A moment bootstrap for the Hubbard model with exchange on the square lattice with diagonal bonds at n = 3/4

Spin-½ electrons move on an infinite two-dimensional lattice. The bond vectors, in the lattice basis, are of two types:
  α (sides): (1,0), (0,1), with t = 1, J = 0.5
  β (diagonals): (1,1), (1,−1), with t = −0.5, J = 0.12
Each site has eight bonds.

  H = Σ_bonds [−t T_ij + J S_i·S_j] + Σ_sites U d_i,

with T_ij = Σ_σ (c†_iσ c_jσ + h.c.), n_i = n_i↑ + n_i↓, d_i = n_i↑ n_i↓ and S_i the spin at i. Here U = 8. There are n = 3/4 electrons per site, and e is the ground-state energy per site. Which families of operators raise the lower bound on e most?

Bounds on e are rounded outwards (lower ones down, upper ones up). Gaps and percentages come from the rounded bounds.

For any operators O_a, the matrix ⟨O_a† O_b⟩ is positive semidefinite. The expectation values (moments) of a ground state averaged over the symmetries of H obey this. So the least energy of all symmetric moments that do, and that have the given density, is a lower bound, which a sum of squares certifies. Sites are named by position, so 10 is the site at (1,0). The equation of motion
  [c↑(11), H] = 0.5 [c↑(00) + c↑(02) + c↑(20) + c↑(22)] − [c↑(01) + c↑(10) + c↑(12) + c↑(21)] + 8 n↓(11) c↑(11) + 0.06([S(00) + S(02) + S(20) + S(22)]·σ c(11))↑ + 0.25([S(01) + S(10) + S(12) + S(21)]·σ c(11))↑
suggests which O to try, with σ the Pauli matrices.

Positive density matrices on single bonds, kept throughout, give e ≥ −3.9759. At that optimum the amplitudes g = ⟨c†_i↑ c_j↑⟩ around a site have Σg² = 8 × 0.35625² ≈ 1.015, above Pauli's limit ⟨n↑⟩(1 − ⟨n↑⟩) = 0.375 × 0.625 ≈ 0.234. Operators are taken from windows: those of radius 0 and 1, counted in bonds, around the sites 00 01 02 10 11 hold 5 and 19 sites. Taking as O every c_i and c†_i in the largest window gives −2.0054. That optimum has Σg² = 4 × 0.148² + 4 × 0.068² ≈ 0.106. The site is empty, spin up, spin down or doubly occupied with probabilities 0.261, 0.364, 0.364 and 0.011, for which Cauchy–Schwarz allows 0.364(√0.261 + √0.011)² ≈ 0.138. Adding b_iσ = (2n_i,−σ − 1)c_iσ gives −1.7160.

Upper bounds come from trial states. Uncorrelated sites, filled at random so as to minimize just the on-site terms, have energy 0. A Hartree–Fock state in a quadrupled cell (local spins up to 0.45, a net spin of 0.12 per site, densities that differ by up to 0.27 on equivalent sites) gives e ≤ −0.8130. Separate strips holding 3/4 of the bonds, in matrix-product states of bond dimension 120, give e ≤ −0.8810. A gap is the distance from a lower bound to −0.8810, relative to the energy 0.8810 gained over the uncorrelated sites.

Each round now tries every remaining family and keeps the best. One-site operators fill the window of radius 1, and the others that of radius 0, which has 8 bonds. Here a pair i, j is a bond; a triple i, j, k is any three connected sites; l is two bonds from i; ñ_i = n_i − 1. Adjoints and all spin components are included. The 4-site ρ is the density matrix of the sites 00 01 10 11. A ground state also has ⟨[H, O]⟩ = 0, which is tried for number-conserving O of low degree whose equation needs no new moments. Each entry is the rise of the rounded lower bound, in percent of the distance 0.8350 from −1.7160 to the upper bound, and 0 stands for anything under 0.05.
family | new moments at first | round 1 | round 2 | round 3 | round 4 | round 5 | round 6
{n_i, n_i², S_i, c†_i c_j} | 132 | 31.3 | 0 | 0.1 | 0 | 0 | 0
{c_i c_i, c_i c_j} | 53 | 5.9 | 0 | 0 | 0 | 0 | 0
ñ_i c_j | 103 | 4.1 | 0.4 | 1.4 | kept | kept | kept
S_i c_j | 119 | 54.2 | kept | kept | kept | kept | kept
c†_i c_j c_j | 108 | 0 | 0.3 | 0.7 | 1.2 | kept | kept
S_i S_j | 20 | 16.6 | 0 | 0 | 0 | 0 | 0
ñ_i ñ_j | 12 | 0 | 0 | 0 | 0 | 0 | 0
c†_i c_j c_k | 814 | 18.7 | 1.5 | kept | kept | kept | kept
c†_i c_l | 9 | 0 | 0 | 0 | 0 | 0 | 0
S_i c_l | 68 | 0 | 1.5 | 0.9 | 0.8 | 0.6 | kept
4-site ρ | 157 | 49.4 | 0.5 | 0.5 | 0.4 | 0.4 | 0.3
⟨[H, O]⟩ = 0 | 0 | no equations | no equations | 0 | 0 | 0 | 0
Once S_i c_j is in, the gain from S_i c_l grows from 0% to 1.5%. Once c†_i c_j c_k is in, the gain from ñ_i c_j grows from 0.4% to 1.4%. Most of what 4-site ρ offered in round 1 is also supplied by S_i c_j. Most of what {n_i, n_i², S_i, c†_i c_j} offered in round 1 is also supplied by S_i c_j.

In the ladder each row adds to those above it. The last columns are some uncertified means at one optimum. Sums and limits use their unrounded values.
added | moments | largest matrix | seconds for this solve alone | lower bound | gap | d_i | T_ij on α | S_i·S_j on α | T_ij on β | S_i·S_j on β | Σg² | its Cauchy–Schwarz limit
bonds only | 18 | 4 | <0.1 | −3.9759 | 351% | 0.078 | 1.425 | −0.259 | −1.425 | −0.259 | 1.015 | 0.215
c_i | 29 | 19 | <0.1 | −2.0054 | 128% | 0.011 | 0.593 | −0.505 | −0.270 | −0.546 | 0.106 | 0.138
b_i | 51 | 38 | <0.1 | −1.7160 | 95% | 0.001 | 0.534 | −0.373 | −0.167 | −0.482 | 0.078 | 0.105
S_i c_j | 170 | 54 | 0.2 | −1.2631 | 43% | 0.012 | 0.546 | −0.171 | −0.081 | −0.054 | 0.076 | 0.139
c†_i c_j c_k | 982 | 108 | 4 | −1.2502 | 42% | 0.012 | 0.542 | −0.165 | −0.083 | −0.047 | 0.075 | 0.139
ñ_i c_j | 1052 | 124 | 4 | −1.2388 | 41% | 0.013 | 0.543 | −0.156 | −0.086 | −0.049 | 0.075 | 0.141
c†_i c_j c_j | 1128 | 140 | 4 | −1.2286 | 39% | 0.013 | 0.545 | −0.153 | −0.078 | −0.046 | 0.076 | 0.142
S_i c_l | 1182 | 144 | 5 | −1.2232 | 39% | 0.013 | 0.543 | −0.144 | −0.084 | −0.051 | 0.075 | 0.142
4-site ρ | 1298 | 144 | 6 | −1.2205 | 39% | 0.014 | 0.545 | −0.144 | −0.083 | −0.046 | 0.076 | 0.143
all the others at once | 1490 | 144 | 9 | −1.2193 | 38% | 0.014 | 0.551 | −0.143 | −0.080 | −0.042 | 0.077 | 0.145
A spin with eight neighbours has Σ_j S_i·S_j ≥ −2.5. In the row 'b_i', a site holds a spin with probability 0.748, which allows −1.870, yet the sum is −3.421. The later rows respect this to 0.01.

From the bound −1.2205 after round 6, leaving out c_i costs 0.0911; b_i costs 0.0537; S_i c_j costs 0.0374; c†_i c_j c_k costs 0.0175; ñ_i c_j costs 0.0111; c†_i c_j c_j costs 0.0088; S_i c_l costs 0.0049; 4-site ρ costs 0.0027.

The gap 0.3383 of the best bound splits among the terms of H by the difference of their uncertified means:
term | coefficient per site | mean in the bound | in the best trial state | part of the gap
d_i | 8 | 0.014 | 0.017 | 0.024
T_ij on α bonds | −2 | 0.551 | 0.447 | 0.208
S_i·S_j on α bonds | 1 | −0.143 | −0.106 | 0.037
T_ij on β bonds | 1 | −0.080 | −0.020 | 0.060
S_i·S_j on β bonds | 0.24 | −0.042 | −0.004 | 0.009

Result: −1.2193 ≤ e ≤ −0.8810, a gap of 38%. The best mean-field energy found, −0.8130, is too high by 0.0680 to 0.4063.